A one-dimensional cluster A₂B₂ with contact forces

The real line holds two bosons A of mass 9 and two bosons B of mass 2. H = Σpᵢ²/2mᵢ + Σgᵢⱼδ(xᵢ − xⱼ) over six pairs (ħ = 1), where g(AA) = 1, g(AB) = −4 and g(BB) = −1. Is A₂B₂ stable, and where is the bottom E of its spectrum?

Decimal bounds, including those on the margin of stability, are rounded outwards (lower ones down, upper ones up). Percentages come from the printed bounds.

A pair of reduced mass μ has the cusp exp(−κ|x|), with κ = −μg: κ(AA) = −1 × 9/2 = −9/2, κ(AB) = 4 × 18/11 = 72/11 and κ(BB) = 1 × 1 = 1. So AB is bound at −½ × 72/11 × 4 = −144/11 and B₂ is bound at −½ × 1 × 1 = −1/2.

Hall–Post: the internal kinetic energy is the sum of the pairs' relative ones with weights (mᵢ + mⱼ)/22, and each weight divides that pair's energy. Dropping the AA repulsion leaves E ≥ −4 × (144/11)/(1/2) − (1/2)/(2/11) = −4729/44 ≥ −107.4773.

Barta: E is at least the least Hψ/ψ of any positive ψ. The product ψ of the six cusps cancels every δ, and decays in each gap at the rate a = Σκ of the pairs spanning it. With vᵢ = −∂ᵢ ln ψ/mᵢ, the four orderings up to reflection have
ordering | a | v | Hψ/ψ = −Σ½mv² | probability
AABB | 189/22, 288/11, 155/11 | −21/22, −43/22, 133/22, 155/22 | −3969/968 − 16641/968 − 17689/484 − 24025/484 = −4729/44 | 0.1470
ABAB | 189/22, 211/22, 155/11 | −21/22, −1/2, −1/2, 155/22 | −3969/968 − 1/4 − 9/8 − 24025/484 = −2425/44 | 0.4014
ABBA | 189/22, 211/22, 189/22 | −21/22, −1/2, 1/2, 21/22 | −3969/968 − 1/4 − 1/4 − 3969/968 = −4211/484 | 0.3292
BAAB | 155/11, 211/22, 155/11 | −155/22, 1/2, −1/2, 155/22 | −24025/484 − 9/8 − 9/8 − 24025/484 = −49139/484 | 0.1224
The least value, in AABB, proves E ≥ −4729/44 ≥ −107.4773. The probabilities go as 1/Πa, halved for ABBA and BAAB with no separate mirror image, and averaging with their unrounded values gives E ≤ −53.2136.

The v need not be a gradient. Squaring ∂ᵢ + mᵢvᵢ proves E ≥ −max Σ½mv² whenever the separation speeds of two neighbours, before and after their exchange, add up to at least −2g: −2 for AA, 8 for AB and 2 for BB. The optimum rounds to this, with v reversed and negated in mirror images.
ordering | v | Σ½mv²
AABB | −0.67, −1.67, 4.79, 5.79 | 71.0383
ABAB | −2.26, −0.62, 0.92, 6.62 | 71.0018
ABBA | −2.8, −0.5, 0.5, 2.8 | 71.06
BAAB | −5.86, 0.5, −0.5, 5.86 | 70.9292
In AABB, for instance, AA has 2 × (−1) = −2, AB has 6.46 + 1.54 = 8 with ABAB and BB has 2 × 1 = 2. Hence E ≥ −71.06.

For an upper bound, let the rate in a gap depend freely on the two groups that it separates: a = 15.2 for A–AB₂, 12.8 for B–A₂B, 23.9 for A₂–B₂ and 15.8 for AB–AB.
ordering | probability, rounded to sum to 1 | v | Σ½mv² | contacts Σga
AABB | 0.2471 | −76/45, −29/30, 5.55, 6.4 | 88.80 | 15.2 − 95.6 − 12.8 = −93.2
ABAB | 0.3737 | −76/45, −0.3, 1/3, 6.4 | 54.39 | −60.8 − 63.2 − 51.2 = −175.2
ABBA | 0.1573 | −76/45, −0.3, 0.3, 76/45 | 25.85 | −60.8 − 15.8 − 60.8 = −137.4
BAAB | 0.2219 | −6.4, −1/3, 1/3, 6.4 | 82.92 | −51.2 + 15.8 − 51.2 = −86.6
The unrounded entries give E ≤ −64.6043, and sums of 3, 8 and 24 such functions, with identical particles told apart and then symmetrized, give −64.9911, −66.3348 and −66.5087 (0.99 s).

Against E ≤ −66.5087, relative gaps are 62% for Hall–Post, 62% for Barta and 6.8% for the unrounded v, whose bound is −70.9985 (10 ms). Dropping the AA repulsion lowers that to −76.506. Uncertified, the optimum's multipliers (and the trial state) give probability 0.318 (0.373) to ABAB, 0.324 (0.271) to AABB and 0.275 (0.229) to BAAB, the trial state's three likeliest orderings, while ⟨δ⟩ is 3.95 (6.43) for AA, 8.75 (8.36) for AB and 5.93 (5.78) for BB.

The same bound on the fragments gives thresholds of at least −30.9388 for B + A₂B, at least −30.0787 for A + AB₂, −288/11 for AB + AB and −1/2 for A₂ + B₂. So A₂B₂ is stable, by at least 35.5699, or about 53% of |E|.